Moment hierarchy for a compass–Heisenberg-type model on the rhombohedral lattice, K = (−1, −1), J = −0.1

Spins 1/2 with Pauli matrices σ = (X, Y, Z) sit on the infinite rhombohedral lattice (triangular layers in ABC stacking). Its 3D cell has three sites (A1 to A3), and A1(1,−1,0) is A1 shifted by (1,−1,0) cells. Each cell's 18 bonds form two symmetry classes:
class 1, K₁ = −1: x-bonds A1–A1(1,−1,0), A2–A2(1,0,0), A3–A3(0,1,0); y-bonds A1–A1(1,0,0), A2–A2(0,1,0), A3–A3(1,−1,0); z-bonds A1–A1(0,1,0), A2–A2(1,−1,0), A3–A3(1,0,0) (in a layer, making sheets)
class 2, K₂ = −1: x-bonds A1–A2(−1,0,0), A1–A3(−1,1,0), A2–A3(0,1,−1); y-bonds A1–A2(−1,1,0), A1–A3(0,1,0), A2–A3(1,0,−1); z-bonds A1–A2, A1–A3, A2–A3(0,0,−1) (between layers, making a connected net)
H = Σ K σᵞᵢσᵞⱼ + J Σ σᵢ·σⱼ counts each bond once, with J = −0.1. Here γ is the bond's own axis. Bound the ground-state energy per site, e.

Bounds and proved ranges are rounded outwards (lower ends down, upper ends up). Gaps and percentages come from the printed numbers.

Let k₁, k₂ be the means of ⟨σᵞσᵞ⟩ over each class and c₁, c₂ those of ⟨σ·σ⟩ over each class. Then e = −3k₁ − 3k₂ − 0.3 c₁ − 0.3 c₂. A symmetry that permutes the bonds' axes permutes X, Y and Z with them, by a rotation that includes time reversal if the permutation is odd. One bond is diagonal in Bell states, with levels 1.3, 0.9, −1.1, −1.1. Term by term, e ≥ −6 × 1.1 = −6.6000.

Any state bounds e from above. These repeat a unit along the given cell vectors, perhaps with commuting or disjoint gates on top, so that interval arithmetic can evaluate them on the infinite lattice.
optimized unit | repeated by | e ≤
three unentangled spins | (1,0,0) (0,1,0) (0,0,1) | −2.6 + 10⁻⁶
three spins with 18 commuting gates exp(−iθSᶻSᶻ), one a bond, in local axes | (1,0,0) (0,1,0) (0,0,1) | −2.7826
one 15-site cluster | (3,−1,0) (1,0,1) (1,−2,0) | −2.6922
one 15-site cluster joined by three 4-site and one 3-site gate | (3,−1,0) (1,0,1) (1,−2,0) | −2.7392

The matrix ⟨P†Q⟩ over any list of operators is positive semidefinite in every state. A ground state averaged over symmetries keeps its energy, so entries can be equated under translations and 9 point operations, and many vanish or coincide by spin symmetries and time reversal. Optimizing over the remaining entries, or moments, is a semidefinite program, whose dual certificate is verified in interval arithmetic. The list is centred on A1, with 1 included, and reach is the sum of an operator's sites' distances from the centre, in bonds. For example, with A1, A1(1,−1,0), A1(1,0,0), A1(0,1,0) as sites 0 to 3, the matrix's real part includes
P \ Q | X₀ | X₁ | X₂ | iZ₀Y₂ | iZ₀Y₃
X₀ | 1 | k₁ | ⟨X₀X₂⟩ | k₁ | ⟨X₀X₂⟩
X₁ | k₁ | 1 | ⟨X₁X₂⟩ | 0 | 0
X₂ | ⟨X₀X₂⟩ | ⟨X₁X₂⟩ | 1 | −⟨X₁X₂⟩ | 0
iZ₀Y₂ | k₁ | 0 | −⟨X₁X₂⟩ | 1 | ⟨X₁X₂⟩
iZ₀Y₃ | ⟨X₀X₂⟩ | 0 | 0 | ⟨X₁X₂⟩ | 1

rung | operators added (how many) | moments | e ≥ | relative gap to −2.7826 | uncertified k₁, k₂, c₁, c₂ | seconds
1 | X, Y, Z to reach 1 (39); H's own bond strings to reach 1 (36) | 27 | −3.0461 | 9.5% | 0.44, 0.41, 0.83, 0.81 | <0.1
2 | X, Y, Z to reach 3 (441); H's own bond strings to reach 2 (108) | 1384 | −3.0461 | 9.5% | 0.44, 0.41, 0.83, 0.81 | 1
3 | other Pauli strings on bonds to reach 1 (72) | 1384 | −2.8909 | 3.9% | 0.40, 0.39, 0.90, 0.91 | 2
4 | other Pauli strings on bonds to reach 2 (216) | 2470 | −2.8908 | 3.9% | 0.40, 0.39, 0.90, 0.91 | 6

Starting from rung 3's −2.8909, each group of operators is either dropped or extended by one shell:
operators | e ≥ if dropped | next reach (how many) | moments | e ≥ if extended
X, Y, Z | −3.0461 | not run | – | –
H's own bond strings | −2.8909 | not run | – | –
other Pauli strings on bonds | −3.0461 | 2 (216) | 2470 | −2.8908

Rung 4 raises the −6.6000 found by hand to −2.8908, with a separate certificate that isn't printed. So −2.8908 ≤ e ≤ −2.7826, which is 0.1826 to 0.2908 below the unentangled state's −2.6. Minimizing and maximizing a mean under rung 3 and e ≤ −2.7826 bounds it too.
symmetry-averaged mean | rung 4, uncertified | best trial state | proved range
k₁ | 0.396 | 0.371 | 0.320 to 0.444
k₂ | 0.387 | 0.370 | 0.313 to 0.434
c₁ | 0.902 | 0.930 | not run
c₂ | 0.908 | 0.938 | 0.742 to 0.986

At other values of J, rung 3 and a state with commuting gates, its repeating unit and angles chosen afresh for each row, give these bounds, beside the rung's uncertified means:
J | e ≥ | e ≤ | relative gap | k₁ | k₂ | c₁ | c₂
−0.7 | −6.3320 | −6.2785 | 0.85% | 0.37 | 0.37 | 0.98 | 0.98
−0.5 | −5.1619 | −5.0970 | 1.3% | 0.38 | 0.37 | 0.97 | 0.97
−0.3 | −4.0085 | −3.9269 | 2.1% | 0.39 | 0.38 | 0.95 | 0.95
0.1 | −1.9122 | −1.7180 | 11% | 0.38 | 0.36 | 0.50 | 0.59
0.3 | −1.8138 | −1.6212 | 12% | 0.28 | 0.27 | −0.24 | 0.07
0.7 | −2.3080 | −2.0773 | 11% | 0.17 | 0.17 | −0.46 | −0.16